Closed-form bounds for a C₂₁H₁₅ radical with four hexagons in the Hubbard model

The molecule is C₂₁H₁₅, with the SMILES [CH2]c1cc2c3ccccc3c3ccccc3c2cc1C=C. Its 21 carbons, numbered in that order, have one π orbital each, and the 24 bonds are 1–2–…–21, 2–19, 4–17, 5–10 and 11–16. The Hamiltonian is H = −t Σ hᵢⱼ + U Σ nᵢ↑nᵢ↓, where hᵢⱼ = Σσ (c†ᵢσ cⱼσ + h.c.) hops along a bond. Here t = 1 and U = 6, so energies are in units of t.

We bracket E₀, the lowest energy of this finite lattice model with 21 π electrons, from the bond graph and its spectrum. Working figures are rounded, while bounds come from interval arithmetic.

Bounds are rounded outwards (lower ones down, upper ones up), and working figures to the nearest. Gaps and percentages come from the printed bounds, and a percentage after “at least” is rounded down.

The graph is bipartite, with the 11 atoms 1, 3, 5, 7, 9, 11, 13, 15, 17, 19 and 21 on one sublattice and 10 on the other, so by Lieb's theorem the ground state has spin 1/2. Its adjacency matrix A has one zero eigenvalue, and the others are ±x, where y = x² solves y¹⁰ − 24y⁹ + 241y⁸ − … + 169 = 0. So x = 2.5514, 2.1428, 1.9709, 1.5976, 1.3695, 1.3101, 1.1082, 0.8411, 0.7662 and 0.5894. Dropping the repulsion gives E₀ ≥ −2Σx ≥ −28.495.

Langer and Mattis's bound splits H − 31.5 by spin, into two copies of Tσ + 1.5Σsᵢ(nᵢσ − ½), where Tσ is one spin's hopping and sᵢ = 2nᵢ,−σ − 1 = ±1 is conserved. With s the diagonal matrix of those signs, each is at least −½tr√(A² + 2.25 − 1.5(As + sA)). Changing sign on one sublattice reverses only the last term, so by concavity it can be dropped:
E₀ ≥ 31.5 − tr√(A² + 2.25) ≈ 31.5 − 2(2.9597 + 2.6156 + 2.4768 + 2.1914 + 2.0311 + 1.9916 + 1.8650 + 1.7197 + 1.6844 + 1.6116) − 1.5 = −12.2938, and the certified bound is E₀ ≥ −12.294.

Counting closed walks avoids the eigenvalues. From tr A² = 48, Jensen's inequality gives E₀ ≥ 31.5 − 21√(16/7 + 2.25) ≥ −13.225. The graph has 24 bonds, 35 two-bond paths, 52 three-bond paths, eight three-armed stars and four 6-cycles, so tr A⁴ = 2×24 + 4×35 = 188 and tr A⁶ = 2×24 + 12×35 + 6×52 + 12×8 + 12×4 = 924. The Gauss rule with these moments of y = x² has nodes at the roots of 411y² − 2595y + 2252, 1.039 and 5.275, with weights 14.819 and 6.181. It can only overestimate √(y + 2.25), whose fourth derivative is negative, so E₀ ≥ −12.331, which recovers 96% of the 0.931 that Jensen lost.

For upper bounds, let the two spins fill the negative levels of −A with opposite staggered potentials ±Δ. At Δ = 2.6, with ω = √(x² + Δ²), each eigenvalue ±x contributes −x²/ω to the hopping energy and Δ/ω to the total staggered moment.

x | eigenvalues | ω | x²/ω | Δ/ω
2.5514 | 2 | 3.643 | 1.787 | 0.714
2.1428 | 2 | 3.369 | 1.363 | 0.772
1.9709 | 2 | 3.263 | 1.190 | 0.797
1.5976 | 2 | 3.052 | 0.836 | 0.852
1.3695 | 2 | 2.939 | 0.638 | 0.885
1.3101 | 2 | 2.911 | 0.590 | 0.893
1.1082 | 2 | 2.826 | 0.435 | 0.920
0.8411 | 2 | 2.733 | 0.259 | 0.951
0.7662 | 2 | 2.711 | 0.217 | 0.959
0.5894 | 2 | 2.666 | 0.130 | 0.975
0.0000 | 1 | 2.600 | 0.000 | 1.000

The hopping energy is −14.890, and the moment per atom is m = 0.8779. Each atom's double occupancy is (1 − mᵢ²)/4, and uneven moments only lower the total, so this spin-density wave's repulsion is at most 31.5(1 − m²) ≈ 7.223, and E₀ ≤ −7.667. A self-consistent unrestricted determinant reaches −7.695, with |n↑ − n↓| = 0.95 (1), 0.94 (21), 0.89 (3, 6, 7, 8, 9, 12, 13, 14, 15, 18, 20) and 0.84 (2, 4, 5, 10, 11, 16, 17, 19) on the atoms in brackets.

A product of singlets puts the six-electron ground state on the hexagons {2, 3, 4, 17, 18, 19}, {5, 6, 7, 8, 9, 10} and {11, 12, 13, 14, 15, 16} (at most −2.6485 each) and the two-electron one on 20–21 (3 − √13 = −0.6056), and leaves one electron on atom 1. The other five bonds average to zero, so E₀ ≤ −8.551.

With the product of singlets, −12.294 ≤ E₀ ≤ −8.551, a gap of 44% of that state's binding energy from separate atoms. A matrix-product state of bond dimension 200 reaches −9.735, so at least 31% of that gap is on the upper side. Redoing the closed-form constructions at other U gives:

U | E₀ ≥ | ≤ spin-density wave | ≤ product of singlets | gap to the best of these
0.5 | −26.128 | −25.875 | −23.591 | 0.98%
1 | −24.021 | −23.264 | −21.364 | 3.3%
2 | −20.500 | −18.113 | −17.464 | 13%
4 | −15.528 | −10.981 | −11.834 | 31%
8 | −10.077 | −5.854 | −6.616 | 52%
16 | −5.680 | −2.981 | −3.427 | 66%